Classical Heisenberg spins on the hcp lattice, with J₁, J₁′, J₃, J₄′ and J₅

The infinite hcp lattice consists of the integer points (x, y, z) with x − y ≡ 0 mod 3 for even z and x − y ≡ 1 mod 3 for odd z, with metric R² = x² + xy + y² + 2z². Each site has a classical unit vector S in three dimensions, and H = Σ J Sᵢ·Sⱼ, counting each pair once, with couplings labelled by symmetry class.

class | R² | example | pairs per site
1 | 3 | (0,0,0) to (1,1,0), Δz = 0 | 3
1′ | 3 | (0,0,0) to (1,0,1), Δz = ±1 | 3
3 | 8 | (0,0,0) to (0,0,2) | 1
4′ | 9 | (0,0,0) to (3,0,0), Δz = 0 | 3
5 | 11 | (0,0,0) to (1,1,2) | 6

Bound the ground-state energy per site, E₀, for (J₁, J₁′, J₃, J₄′, J₅) = (12, 11, 6, 5, −7), (12, 9, −2, 3, 1), (4, 1, 1, 1, −1) and (−10, 3, −10, 4, −8).

Decimal bounds are rounded outwards (lower ones down, upper ones up). The field that saturates the spins is rounded up, and gaps come from the printed bounds.

The Luttinger–Tisza method relaxes |S| = 1 on every site to ⟨|S|²⟩ = 1 on average. The energy is then a quadratic form in Fourier modes, so E₀ ≥ min λ(k), where λ is the lowest eigenvalue of Λ = ½ Σ J e^(ik·r), summed over the separations r from one sublattice to another. Here k·r = ux + vy + wz, and the sublattices are those of (0,0,0) and (1,0,1). The nonzero upper entries are
Λ₁₁ = Λ₂₂ = J₁(cos(2u−v) + cos(u+v) + cos(u−2v)) + J₃ cos 2w + J₄′(cos 3u + cos(3u−3v) + cos 3v) + J₅(cos(2u−v+2w) + cos(2u−v−2w) + cos(u+v+2w) + cos(u+v−2w) + cos(u−2v+2w) + cos(u−2v−2w))
Λ₁₂ = (1/2)J₁′(e^(i(u+w)) + e^(i(u−w)) + e^(i(−v+w)) + e^(i(−v−w)) + e^(i(−u+v+w)) + e^(i(−u+v−w)))

Symmetric points of the zone, with some exact eigenvalues, are:
k₁ = (0°, 0°, 0°): 3J₁ − 3J₁′ + J₃ + 3J₄′ + 6J₅, 3J₁ + 3J₁′ + J₃ + 3J₄′ + 6J₅
k₂ = (0°, 0°, 90°): 3J₁ − J₃ + 3J₄′ − 6J₅ (×2)
k₃ = (120°, 0°, 0°): (2J₃ + 6J₄′ − 3J₁ − 6J₅)/2 (×2)
k₄ = (60°, −60°, 0°): J₃ − J₁ − J₁′ − J₄′ − 2J₅, J₁′ + J₃ − J₁ − J₄′ − 2J₅
k₅ = (120°, 0°, 90°): (6J₄′ + 6J₅ − 3J₁ − 2J₃)/2 (×2)
k₆ = (120°, 60°, 90°): 2J₅ − J₁ − J₃ − J₄′ (×2)

For (12, 11, 6, 5, −7), in terms of each class's mean C = ⟨Sᵢ·Sⱼ⟩, the energy per site is E = 36C₁ + 33C₁′ + 6C₃ + 15C₄′ − 42C₅ ≥ −132. A squared sum of the spins a, b, c, … of a cluster is never negative, and averaging it over the cluster's symmetry images constrains these means. Brackets give the classes of its pairs. Elaborate squares can do better than simple ones, but are listed only where they match the best bound from λ.
On the rhombus a (2,−1,0), b (0,0,0), c (3,0,0), d (1,1,0) [ab, ac, ad, bd, cd in class 1; bc in 4′], ⟨|a + b + c + d|²⟩ = 4 + 10C₁ + 2C₄′, so L₁ = 2 + 5C₁ + C₄′ ≥ 0.
On the triangular bipyramid a (1,0,−1), b (2,−1,0), c (0,0,0), d (1,1,0), e (1,0,1) [bc, bd, cd in 1; ab, ac, ad, be, ce, de in 1′; ae in 3], L₂ = ⟨|a + b + c + d + e|²⟩ = 5 + 6C₁ + 12C₁′ + 2C₃ ≥ 0.
On the tetrahedron a (0,0,0), b (3,0,0), c (0,3,0), d (1,1,2) [ab, ac, bc in 4′; ad, bd, cd in 5], ⟨|a + b + c − d|²⟩ = 4 + 6C₄′ − 6C₅, so L₃ = 2 + 3C₄′ − 3C₅ ≥ 0.
On the tetrahedron a (0,0,0), b (3,0,0), c (2,−1,2), d (1,1,2) [cd in 1; ab in 4′; ac, ad, bc, bd in 5], ⟨|c + d − a − b|²⟩ = 4 + 2C₁ + 2C₄′ − 8C₅, so L₄ = 2 + C₁ + C₄′ − 4C₅ ≥ 0. So E + 159/4 = (63/32)L₁ + (11/4)L₂ + (9/8)L₃ + (309/32)L₄ + (1/2)(1 + C₃) ≥ 0.
In floating point, λ = −18, 87, 24, −8, −30, −37 at the symmetric points. The least found is −37.7562, at k = (120°, 60°, 82.1°). A grid of N steps along each reciprocal period misses at most B(2π/N)²/8, where B sums bounds on Λ's second derivatives in those phases. With B = 2819/12, the grids N = 8, 64, 8192 (refined only where needed, in interval arithmetic) have the least λ = −37, −37.7528, −37.7562, and so prove E₀ ≥ −55.2, −38.04, −37.7563, in 0.5 s.
Coplanar spins at azimuth k·r + φ on the site at r (one φ for each sublattice), with k = (180°, 0°, 97.9°), φ = (0°, 180°), all at polar angle 90° (as whenever none is given), have C = (−1/3, −0.045815, −0.962218, −1/3, 0.320739) and E ≤ −37.7562. So −37.7563 ≤ E₀ ≤ −37.7562. Relative to the size of the upper bound, the gaps were 250% (bonds), 5.3% (squares) and 0.00026% (Luttinger–Tisza, all from the grid and rounding). The lower bound used only ⟨|S|²⟩ = 1, so it holds for every mode. The uniform mode has eigenvalue 48, so at magnetization M, E ≥ −37.7563 + 85.7563M², and a field h ≥ 171.52, which adds −hM, saturates the spins.

For (12, 9, −2, 3, 1), E = 36C₁ + 27C₁′ − 2C₃ + 9C₄′ + 6C₅ ≥ −80.
On the rectangle a (0,0,0), b (1,1,0), c (0,0,2), d (1,1,2) [ab, cd in 1; ac, bd in 3; ad, bc in 5], ⟨|a + b − c − d|²⟩ = 4 + 4C₁ − 4C₃ − 4C₅, so L₅ = 1 + C₁ − C₃ − C₅ ≥ 0.
On the sites of L₃, ⟨|a + b + c + d|²⟩ = 4 + 6C₄′ + 6C₅, so L₆ = 2 + 3C₄′ + 3C₅ ≥ 0.
On the regular tetrahedron a (2,−1,0), b (0,0,0), c (1,1,0), d (1,0,1) [ab, ac, bc in 1; ad, bd, cd in 1′], ⟨|a + b + c + d|²⟩ = 4 + 6C₁ + 6C₁′, so L₇ = 2 + 3C₁ + 3C₁′ ≥ 0. So E + 28 = (3/2)L₁ + (3/2)L₅ + (5/2)L₆ + 9L₇ + (1/2)(1 − C₃) ≥ 0.
Here λ = 22, 41, −14, −28, −4, −11 at the symmetric points. The least found is −28, at k₄.
Collinear spins with k = (−60°, 60°, 0°), φ = (0°, −120°) have C = (−1/3, −1/3, 1, −1/3, −1/3) and E = −28. So E₀ = −28. The gaps were 186% (bonds) and 0 (squares).

For (4, 1, 1, 1, −1), E = 12C₁ + 3C₁′ + C₃ + 3C₄′ − 6C₅ ≥ −25.
On (0,0,0), (1,1,0), (−1,2,0) [all pairs in class 1], ⟨|a + b + c|²⟩ = 3 + 6C₁, so L₈ = 1 + 2C₁ ≥ 0. So E + 17/2 = (3/2)L₁ + (1/4)L₂ + (3/2)L₄ + (3/4)L₈ + (1/2)(1 + C₃) ≥ 0.
Here λ = 7, 20, 1, −3, −7, −8 at the symmetric points. The least found is −8.0417, at k = (−60°, 60°, 85.2°). With B = 541/12, the grids N = 8, 64, 8192 have the least λ = −8, −8.0404, −8.04167, and so prove E₀ ≥ −11.5, −8.095, −8.0417, in 0.5 s.
Coplanar spins with k = (−60°, 60°, 85.2°), φ = (0°, −120°) have C = (−1/3, −0.02789, −0.98600, −1/3, 0.32867) and E ≤ −8.0416. So −8.0417 ≤ E₀ ≤ −8.0416. The gaps were 211% (bonds), 5.7% (squares) and 0.0012% (Luttinger–Tisza, all from the grid and rounding).

For (−10, 3, −10, 4, −8), E = −30C₁ + 9C₁′ − 10C₃ + 12C₄′ − 48C₅ ≥ −109. Better, E + 85 = 12L₄ + 42(1 − C₁) + 9(1 + C₁′) + 10(1 − C₃) ≥ 0.
Here λ = −85, 40, 41, 9, 13, 0 at the symmetric points. The least found is −85, at k₁.
Collinear spins with k = (0°, 0°, 0°), φ = (0°, 180°) have C = (1, −1, 1, 1, 1) and E = −85. So E₀ = −85. The gaps were 28% (bonds) and 0 (squares).